Weighted clusters for a compass–Heisenberg-type model on the face-centred cubic lattice, K = (−1, −1), J = 0.2

Spins 1/2 with Pauli matrices σ = (X, Y, Z) sit on the infinite face-centred cubic lattice. Its 3D cell has two sites (A1, A2), and A1(1,0,0) is A1 shifted by (1,0,0) cells. Each cell's twelve bonds form two symmetry classes:
class 1, K₁ = −1: x-bonds A1–A1(1,0,0), A2–A2(0,1,0); y-bonds A1–A1(0,1,0), A2–A2(1,0,0) (making sheets)
class 2, K₂ = −1: z-bonds A1–A2, A1–A2(−1,0,0), A1–A2(0,−1,0), A1–A2(0,0,−1), A1–A2(−1,−1,0), A1–A2(−1,0,−1), A1–A2(0,−1,−1), A1–A2(−1,−1,−1) (making a connected net)
H = Σ K σᵞᵢσᵞⱼ + J Σ σᵢ·σⱼ counts each bond once, with J = 0.2. Here γ is the bond's own axis. Bound the ground-state energy per site, e.

Bounds are rounded outwards (lower ones down, upper ones up). Unless stated otherwise, gaps and percentages come from the printed numbers.

Let k₁, k₂ be the means of ⟨σᵞσᵞ⟩ over each class and c₁, c₂ those of ⟨σ·σ⟩ over each class. Then e = −2k₁ − 4k₂ + 0.4 c₁ + 0.8 c₂. A symmetry that permutes the bonds' axes permutes X, Y and Z with them, by a rotation that includes time reversal if the permutation is odd. One bond is diagonal in Bell states, with levels 0.4, 1.2, −0.8, −0.8. Term by term, e ≥ −6 × 0.8 = −4.8000.

Any state bounds e from above. These repeat a unit along the given cell vectors, perhaps with commuting or disjoint gates on top, so that interval arithmetic can evaluate them on the infinite lattice.
optimized unit | repeated by | e ≤
two unentangled spins | (1,0,0) (0,1,0) (0,0,1) | −2.8 + 10⁻⁶
two spins with 12 commuting gates exp(−iθSᶻSᶻ), one a bond, in local axes | (1,0,0) (0,1,0) (0,0,1) | −2.8852
one 16-site cluster | (2,0,−1) (1,1,1) (0,2,−1) | −2.8431
one 16-site cluster joined by four 4-site gates | (2,0,−1) (1,1,1) (0,2,−1) | −2.8592

For Anderson's cluster bound, spread one cell's total couplings, −4 for k₁, −8 for k₂, 0.8 for c₁ and 1.6 for c₂, over the matching terms in a cluster, to make an operator W. Averaged over its symmetry copies, ⟨W⟩ = 2e in the ground state, so e ≥ λ/2 for its lowest eigenvalue λ. The weights can be tuned, and other terms added with weights that cancel over equivalent places, since neither changes that average. These are six of 50 clusters tried with tuned weights, each the best trade-off of bound and simplicity in its size range, except V, picked as a weaker contrast:
I, a class-2 bond with three of its 18 neighbours: A1, A2, A1(0,1,0), A2(−1,0,0), A1(1,0,0)
II, a triangle with four of its 22 neighbours: A1, A2, A2(0,−1,0), A1(1,0,0), A1(−1,0,0), A2(−1,0,0), A2(−1,−1,0)
III, a triangle with five of its 22 neighbours: A1, A2, A2(0,−1,0), A1(1,0,0), A2(−1,0,0), A2(−1,−1,0), A1(0,1,0), A1(0,−1,0)
IV, a triangle with seven of its 22 neighbours: A1, A2, A2(0,−1,0), A1(1,0,0), A1(0,0,1), A2(−1,0,0), A2(−1,−1,0), A1(−1,0,0), A1(0,1,0), A1(0,−1,0)
V, A1 with eight of its twelve neighbours and two further sites: A1, A2, A2(−1,0,0), A2(0,−1,0), A2(0,0,−1), A2(−1,−1,0), A2(−1,0,−1), A2(0,−1,−1), A2(−1,−1,−1), A1(0,0,1), A1(0,0,−1)
VI, A1 with its twelve neighbours: A1, A1(1,0,0), A1(−1,0,0), A1(0,1,0), A1(0,−1,0), A2, A2(−1,0,0), A2(0,−1,0), A2(0,0,−1), A2(−1,−1,0), A2(−1,0,−1), A2(0,−1,−1), A2(−1,−1,−1)

The table has certified lower bounds on e, with the number of free weights in brackets. The gap is from a row's best bound to the best trial state's energy, relative to that energy's magnitude, 2.8852.
cluster | sites | bonds by class | equal weights | tuned weights | added pair terms | added four-site terms | gap | seconds
I | 5 | 3+5 | −3.1172 | −3.0506 (12) | −3.0112 (27) | −3.0046 (57) | 4.1% | 0.2
II | 7 | 6+8 | −3.0119 | −2.9885 (6) | −2.9807 (15) | −2.9806 (44) | 3.3% | 0.6
III | 8 | 7+10 | −2.9899 | −2.9514 (16) | −2.9235 (44) | not run | 1.3% | 0.8
IV | 10 | 8+16 | −3.0065 | −2.9272 (6) | −2.8972 (14) | not run | 0.42% | 2
V | 11 | 8+16 | −3.1351 | −3.1351 (2) | −2.9914 (5) | −2.9914 (22) | 3.7% | 2
VI | 13 | 12+24 | −2.9896 | −2.9240 (4) | −2.8956 (11) | not run | 0.36% | 8
On VI, tuned weights close 63% of the gap from −2.9896 and added pair terms 27%. The 10 sites of IV beat the 11 of V by 0.0942.

Number the sites of IV from 1 to 10. Each row's terms share its weight evenly.
for | terms | equal weight | mean in a ground state of that W | tuned weight
k₁ | 1–4, 1–8, 1–9, 1–10 | −2 | 0.239 | −2.892
k₁ | 2–3, 2–6, 3–7, 6–7 | −2 | 0.178 | −1.108
k₂ | 1–2, 1–3, 1–6, 1–7 | −2 | 0.860 | −5.54
k₂ | 2–4, 2–9, 3–4, 3–10, 6–8, 6–9, 7–8, 7–10 | −4 | 0.938 | −2.323
k₂ | 2–5, 3–5, 5–6, 5–7 | −2 | 0.965 | −0.137
c₁ | 1–4, 1–8, 1–9, 1–10 | 0.4 | 0.922 | −0.973
c₁ | 2–3, 2–6, 3–7, 6–7 | 0.4 | 0.967 | 1.773
c₂ | 1–2, 1–3, 1–6, 1–7 | 0.4 | 0.840 | −0.328
c₂ | 2–4, 2–9, 3–4, 3–10, 6–8, 6–9, 7–8, 7–10 | 0.8 | 0.933 | 1.803
c₂ | 2–5, 3–5, 5–6, 5–7 | 0.4 | 0.965 | 0.125
Equal weights let k₂ be 0.860 on 1–2 but 0.965 on the equivalent 2–5. Tuning gives these two terms the weights −1.4 and −0.034, and both means become 0.948 in a mixture of the tuned W's lowest states. With these rounded weights, interval Cholesky factorization proves W ≥ −5.8545, so e ≥ −2.9273. The table's −2.9272 comes from a separate certificate, with the weights tuned to seven decimals.

That optimum still tells apart operators that the lattice makes equivalent. Added terms equalize the sets (a), (b) and (c) in turn, each the best of up to four tried, using five of the eight further free weights.
set | added terms | mean just before its turn | weight
(a) | X₁X₉, X₁X₁₀, Y₁Y₄, Y₁Y₈ | −0.112 | 2.633
(a) | X₂X₆, X₃X₇, Y₂Y₃, Y₆Y₇ | −0.140 | −2.633
(b) | X₄X₆, X₄X₇, X₂X₈, X₃X₈, Y₃Y₉, Y₇Y₉, Y₂Y₁₀, Y₆Y₁₀ | −0.043 | −0.154
(b) | X₃X₉, X₇X₉, X₂X₁₀, X₆X₁₀, Y₄Y₆, Y₄Y₇, Y₂Y₈, Y₃Y₈ | 0.028 | 0.154
(c) | X₁X₂, X₁X₃, X₁X₆, X₁X₇, Y₁Y₂, Y₁Y₃, Y₁Y₆, Y₁Y₇ | −0.008 | 0.263
(c) | X₂X₄, X₃X₄, X₆X₈, X₇X₈, Y₂Y₉, Y₆Y₉, Y₃Y₁₀, Y₇Y₁₀ | −0.067 | −0.306
(c) | X₂X₉, X₆X₉, X₃X₁₀, X₇X₁₀, Y₂Y₄, Y₃Y₄, Y₆Y₈, Y₇Y₈ | 0.052 | 0.01
(c) | X₂X₅, X₃X₅, X₅X₆, X₅X₇, Y₂Y₅, Y₃Y₅, Y₅Y₆, Y₅Y₇ | −0.008 | 0.033
The ten earlier weights are now −0.721, −3.279, −9.376, 1.36, 0.016, −2.019, 2.819, 1.53, 0.086, −0.016. With this rounding, W ≥ −5.7964, so e ≥ −2.8982, a gain of 0.0291. With unrounded weights, the three steps bring 71%, 13% and 16% of the gain. The table's −2.8972 comes from a separate certificate, with all 14 free weights tuned to seven decimals.

The best lower bound is the table's entry for VI with added pair terms, whose certificate isn't printed. So −2.8956 ≤ e ≤ −2.8852, which is 0.0852 to 0.0956 below the unentangled state's −2.8.
uncertified mean | optimum of cluster VI | best trial state | difference × coefficient in e
k₁ | 0.1037 | 0.0844 | 0.0386
k₂ | 0.9629 | 0.9712 | −0.0332
c₁ | 0.9875 | 0.9783 | −0.0037
c₂ | 0.9598 | 0.9712 | 0.0091
The last column adds up to 0.0108, which differs from cluster VI's gap of 0.0104 as its optimum's means are only approximate.

Retuning cluster IV, without added terms, at other values of J gives these bounds, beside its uncertified means:
J | e ≥ | k₁ | k₂ | c₁ | c₂
−0.4 | −6.4596 | 0.06 | 0.99 | 1.00 | 0.99
−0.2 | −5.2720 | 0.08 | 0.98 | 0.99 | 0.98
0 | −4.0914 | 0.10 | 0.97 | 0.99 | 0.97
0.4 | −1.9519 | 0.53 | 0.21 | 0.87 | −0.46
0.6 | −2.4551 | 0.59 | −0.12 | 0.97 | −1.20
1 | −3.7381 | 0.54 | −0.19 | 0.94 | −1.33
Used as a trial state at another J, the original ground state has energy e + (2c₁ + 4c₂)(J − 0.2), which can't be below that row's bound. Since e ≤ −2.8852, J = 0.4 gives 2c₁ + 4c₂ ≥ (−1.9519 + 2.8852)/0.2 ≥ 4.666 and J = −0.4 gives 2c₁ + 4c₂ ≤ (−6.4596 + 2.8852)/(−0.6) ≤ 5.958.